Ground-space overlaps and the gap of a 5-state chain with a matrix-product ground state

On an infinite chain with the states |0⟩, |1⟩, |2⟩, |3⟩, |4⟩, Ω has amplitudes ⋯A(s₁)A(s₂)⋯, where
A(0) = [[0,0,1], [0,0,0], [0,−1,0]]
A(1) = [[1,0,0], [0,−1,0], [0,0,−1]]
A(2) = [[0,0,0], [1,0,0], [0,−1,0]]
A(3) = [[1,0,0], [0,1,0], [0,0,−1]]
A(4) = [[0,2,0], [0,0,−1], [−1,0,0]]
In H = Σhᵢ, each h projects 2 adjacent sites on the kernel of their density matrix in Ω. Bound the bulk gap Δ.

All bounds are rounded outwards (lower ones down, upper ones up). Percentages come from the printed bounds.

The entries of A(s₁)A(s₂) give the 2-site states that occur in Ω:
(1,1): −|04⟩ + |11⟩ + |13⟩ + |31⟩ + |33⟩ + 2|42⟩
(1,2): −|00⟩ − |02⟩ + 2|14⟩ + 2|34⟩ − 2|41⟩ + 2|43⟩
(1,3): −|01⟩ − |03⟩ + |10⟩ + |30⟩ − 2|44⟩
(2,1): −|12⟩ + |21⟩ + |23⟩ + |32⟩ + |44⟩
(2,2): |11⟩ − |13⟩ + 2|24⟩ − |31⟩ + |33⟩ + |40⟩ + |42⟩
(2,3): |14⟩ + |20⟩ − |34⟩ + |41⟩ + |43⟩
(3,1): −|02⟩ + |14⟩ − |22⟩ + |34⟩ − |41⟩ − |43⟩
(3,2): |01⟩ − |03⟩ + |10⟩ + |12⟩ + |21⟩ − |23⟩ + |30⟩ + |32⟩ − 2|44⟩
(3,3): |04⟩ + |11⟩ + |13⟩ + |24⟩ + |31⟩ + |33⟩ − |40⟩
They span 9 of 25 dimensions. Products of length 2 span all 3×3 matrices and 3 sites have exactly 9 zero-energy states. So on any longer stretch those differ only by their end indices, and Ω is the infinite chain's only one.

Lower bounds. Let εₘ be the least nonzero level of m consecutive terms with open ends. Terms more than 1 apart commute, so their products are ≥ 0, and ‖h‖ ≤ 1. Squaring the block and adding its translates, as Knabe did, then gives Δ ≥ (mεₘ − 1)/(m − 1), which no length below makes positive. A semidefinite program also finds a γ for which H² − γH splits into positive m-term pieces and positive distant products, so Δ ≥ γ.
m | largest matrix | εₘ ≥ | unknowns in the program | γ | seconds
2 | 42 | 0.1069 | 51 | fails (≈ −0.38) | 0.05
3 | 209 | 0.1466 | 2301 | 0.0785 | 5

The transfer map E(X) = ΣA(s)XA(s)ᵀ is [[2,4,1], [1,2,1], [1,2,2]] on X₁₁,X₂₂,X₃₃ and [[0,−2,0], [−1,0,1], [−2,−1,−2]] on X₁₂,X₂₃,X₃₁ (likewise transposed). From x(x − 1)(x − 5)(x³ + 2x² − x − 8)² = 0 its top eigenvalue is λ = 5, with left eigenvector L = diag(1, 2, 1) and right R = diag(7, 4, 5). The next in modulus is 2.22e^(±0.81πi), so the correlation length is 1.23.

Inner products of n-site ground states are entries of Eⁿ, here block by block:
E²: [[9,18,8], [5,10,5], [6,12,7]]; [[2,0,−2], [−2,1,−2], [5,6,3]]
E³: [[44,88,43], [25,50,25], [31,62,32]]; [[4,−2,4], [3,6,5], [−12,−13,0]]
They fix δ = ‖G_XY G_YZ − G_XYZ‖, where G projects on the zero-energy states of adjacent stretches X, Y, Z. Following Fannes, Nachtergaele and Werner, cover the chain by blocks XY of m terms, s = |X| = |Z| sites apart. Each is at least εₘ(1 − G), and those projectors add up to an operator with gap at least 1 − 2δ. Averaging over the s placements gives Δ ≥ (s/m)εₘ(1 − 2δ):
2+1+2 sites: δ ≤ 0.667, no bound
2+2+2 sites: δ ≤ 0.342, Δ ≥ (2/3)·0.1466·0.316 ≥ 0.0308
Nachtergaele's martingale method instead sorts an excitation by the leftmost site Z at which it leaves the ground space. If YZ has n sites and m terms, X is infinite and δ√n < 1, then Δ ≥ εₘ(1 − δ√n)²/m:
∞+2+1 sites: δ ≤ 0.353, δ√3 ≤ 0.612, Δ ≥ 0.1069·0.388²/2 ≥ 0.00804
∞+3+1 sites: δ ≤ 0.162, δ√4 ≤ 0.324, Δ ≥ 0.1466·0.676²/3 ≥ 0.0223

One site has density matrix [[9,0,4,0,0], [0,20,0,4,0], [4,0,18,0,0], [0,4,0,20,0], [0,0,0,0,33]]/100. A single mode Σₓe^(ikx)(Oₓ − ⟨O⟩)Ω is orthogonal to Ω, so Δ is at most its energy f/S, where f and S are the Fourier sums over all x of ⟨O₀†HOₓ⟩ and of the connected Cₓ = ⟨O₀†Oₓ⟩. The 9 best distinct bounds from the |s⟩⟨t|, with k the best multiple of π/2 or π/3 for each O:
O | ⟨O⟩ | C₀, C₁, C₂ | f | k | S | Δ ≤
|1⟩⟨3| | 1/25 | 124/625, 24/625, 0 | 0.241 + 0.0362 cos k | 0 | 172/625 | 1.01
|2⟩⟨3| | 0 | 1/5, 1/50, 9/2500 | 0.241 + 0.0272 cos k | 0 | 0.251 | 1.07
|2⟩⟨4| | 0 | 33/100, 4/125, −8/625 | 0.408 + 0.131 cos k | 2π/3 | 0.337 | 1.02
|3⟩⟨0| | 0 | 9/100, −9/500, 9/2500 | 0.10584 − 0.018246 cos k | π | 179/1300 | 0.902
|3⟩⟨1| | 1/25 | 124/625, 24/625, 0 | 0.23842 + 0.034304 cos k | 0 | 172/625 | 0.992
|4⟩⟨0| | 0 | 9/100, −1/100, −3/1250 | 0.07783 + 0.005192 cos k | 2π/3 | 0.1126 | 0.669
|4⟩⟨1| | 0 | 1/5, −13/500, 7/2500 | 0.1741 − 0.01119 cos k | π | 79/325 | 0.763
|4⟩⟨2| | 0 | 9/50, 4/125, −8/625 | 0.159 + 0.0774 cos k | 2π/3 | 0.187 | 0.644
|4⟩⟨3| | 0 | 1/5, −1/500, 3/2500 | 0.1741 − 0.008501 cos k | 0 | 19/90 | 0.785
Optimizing a plane wave of one tensor that replaces the A's on 1, 2, 3 sites (36, 180, 900 parameters, 6 s) gives Δ ≤ 0.169, 0.150, 0.148 at k = 5π/6.

So 0.0785 ≤ Δ ≤ 0.148, a width of 47% of the upper bound. Overlapping blocks reach 21% of the upper bound, and the martingale method 15%.